Model of an ion on sidebands of two modes: which of two sectors lies lower

A doublet (σz = ±1, σ₊ = σ₋† = |↑⟩⟨↓|) couples to untruncated oscillators a and b. In units of a's quantum,
H = a†a + 1.5b†b + σz + 0.4(a²σ₊ + a†²σ₋) + 0.8(b†σ₊ + bσ₋).
E₁ is the lowest energy among the states that H connects to |0,0,↓⟩ (no quanta in a, none in b), and E₂ the same for |0,1,↓⟩. Enclose E₂ − E₁.

Bounds are rounded outwards (lower ones down, upper ones up), and pivots are rounded down. Gaps come from the printed numbers.

First sector. a²σ₊ annihilates |0,0,↓⟩, and b†σ₊ and a†²σ₋ alternately generate |0,0,↓⟩, |0,1,↑⟩, |2,1,↓⟩, |2,2,↑⟩, |4,2,↓⟩, …. In this chain d(n) = ⟨n|H|n⟩ and β(n) = ⟨n−1|H|n⟩², counting sites from 0.
|2j,j,↓⟩: d(2j) = 2j + 1.5j − 1 = 3.5j − 1, β(2j) = 0.16(2j)(2j−1).
|2j,j+1,↑⟩: d(2j+1) = 2j + 1.5(j+1) + 1 = 3.5j + 2.5, β(2j+1) = 0.64(j+1).
Thus d = −1, 2.5, 2.5, 6, 6, 9.5, 9.5, 13, … and β = 0, 0.64, 0.32, 1.28, 1.92, 1.92, 4.8, 2.56, ….

Second sector. a²σ₊ annihilates |0,1,↓⟩, and b†σ₊ and a†²σ₋ alternately generate |0,1,↓⟩, |0,2,↑⟩, |2,2,↓⟩, |2,3,↑⟩, |4,3,↓⟩, ….
|2j,j+1,↓⟩: d(2j) = 2j + 1.5(j+1) − 1 = 3.5j + 0.5, β(2j) = 0.16(2j)(2j−1).
|2j,j+2,↑⟩: d(2j+1) = 2j + 1.5(j+2) + 1 = 3.5j + 4, β(2j+1) = 0.64(j+2).
Thus d = 0.5, 4, 4, 7.5, 7.5, 11, 11, 14.5, … and β = 0, 1.28, 0.32, 1.92, 1.92, 2.56, 4.8, 3.2, ….

In the first sector, ψ = (50, −11, 2) has Σψ² = 2625 and Σdψ² = −2500 + 302.5 + 10 = −2187.5, and the links subtract 2(550√0.64 + 22√0.32) ≥ 904.8, so ⟨H⟩ ≤ (−2187.5 − 904.8)/2625 ≤ −1.178. For any weight q > 0, a link can lower the energy by at most qψ(n)² + (β/q)ψ(n−1)², by a completed square. So H ≥ diag R, with R(n) = d(n) − q(n) − β(n+1)/q(n+1) and q(0) = 0. In the second sector, q(2j) = 1.6(2j) and q(2j+1) = 1.6(j+2) give
R(2j) = 3.5j + 0.5 − 1.6(2j) − 0.4 = 0.3j + 0.1,
R(2j+1) = 3.5j + 4 − 1.6(j+2) − 0.1(2j+1) = 1.7j + 0.7.
Beyond site 3, R(n) ≥ R(4) = 0.7 ≥ x = 0.157, so there the pivots of H − x, eliminated inwards by p(n) = d(n) − x − β(n+1)/p(n+1), are at least q(n). From q(4) = 6.4, rounding down:
p(3): 7.343 − 1.92/6.4 → 7.043
p(2): 3.843 − 1.92/7.043 → 3.57
p(1): 3.843 − 0.32/3.57 → 3.753
p(0): 0.343 − 1.28/3.753 → 0.001
All are positive, so E₂ ≥ 0.157 > −1.178 ≥ E₁.

Conversely, for E₂, ψ = (20, −6, 1) has Σψ² = 437 and Σdψ² = 200 + 144 + 4 = 348, and the links subtract 2(120√1.28 + 6√0.32) ≥ 278.31, so ⟨H⟩ ≤ (348 − 278.31)/437 ≤ 0.16. For E₁, q(2j) = 1.6(2j) and q(2j+1) = 3.2(j+1) give
R(2j) = 3.5j − 1 − 1.6(2j) − 0.2 = 0.3j − 1.2,
R(2j+1) = 3.5j + 2.5 − 3.2(j+1) − 0.1(2j+1) = 0.1j − 0.8.
Beyond site 3, R(n) ≥ R(4) = −0.6 ≥ x = −1.18, and from q(4) = 6.4:
p(3): 7.18 − 1.92/6.4 → 6.88
p(2): 3.68 − 1.28/6.88 → 3.493
p(1): 3.68 − 0.32/3.493 → 3.588
p(0): 0.18 − 0.64/3.588 → 0.001
Hence 1.335 ≤ E₂ − E₁ ≤ 0.16 + 1.18 = 1.34.

With more digits, and the two gaps' sum relative to the splitting of about 1.34:
last site kept | E₁ | E₂ | both gaps/splitting | decided | time
1 | [−1.1789, −1.1741] | [0.1579, 0.1662] | 0.0098 | yes | 6 ms
2 | [−1.17845, −1.17821] | [0.15852, 0.15934] | 7.9e-4 | yes | 7 ms
3 | [−1.1784319, −1.1784222] | [0.158805, 0.158829] | 2.5e-5 | yes | 7 ms
So 1.337227 ≤ E₂ − E₁ ≤ 1.337261 from the last row, against 1.5 without the coupling. The last row's upper states have ⟨a†a⟩ ≈ 0.00253, ⟨b†b⟩ ≈ 0.0486 and ⟨σz⟩ ≈ −0.905, against ⟨a†a⟩ ≈ 0.00430, ⟨b†b⟩ ≈ 1.09 and ⟨σz⟩ ≈ −0.833 (uncertified).

With the couplings scaled by λ:
λ | E₂ − E₁
0.25 | [1.48, 1.49]
0.5 | [1.45, 1.46]
0.75 | [1.40, 1.41]
1 | [1.33, 1.34]
1.25 | [1.25, 1.26]
1.5 | [1.17, 1.18]
2 | [0.991, 0.992]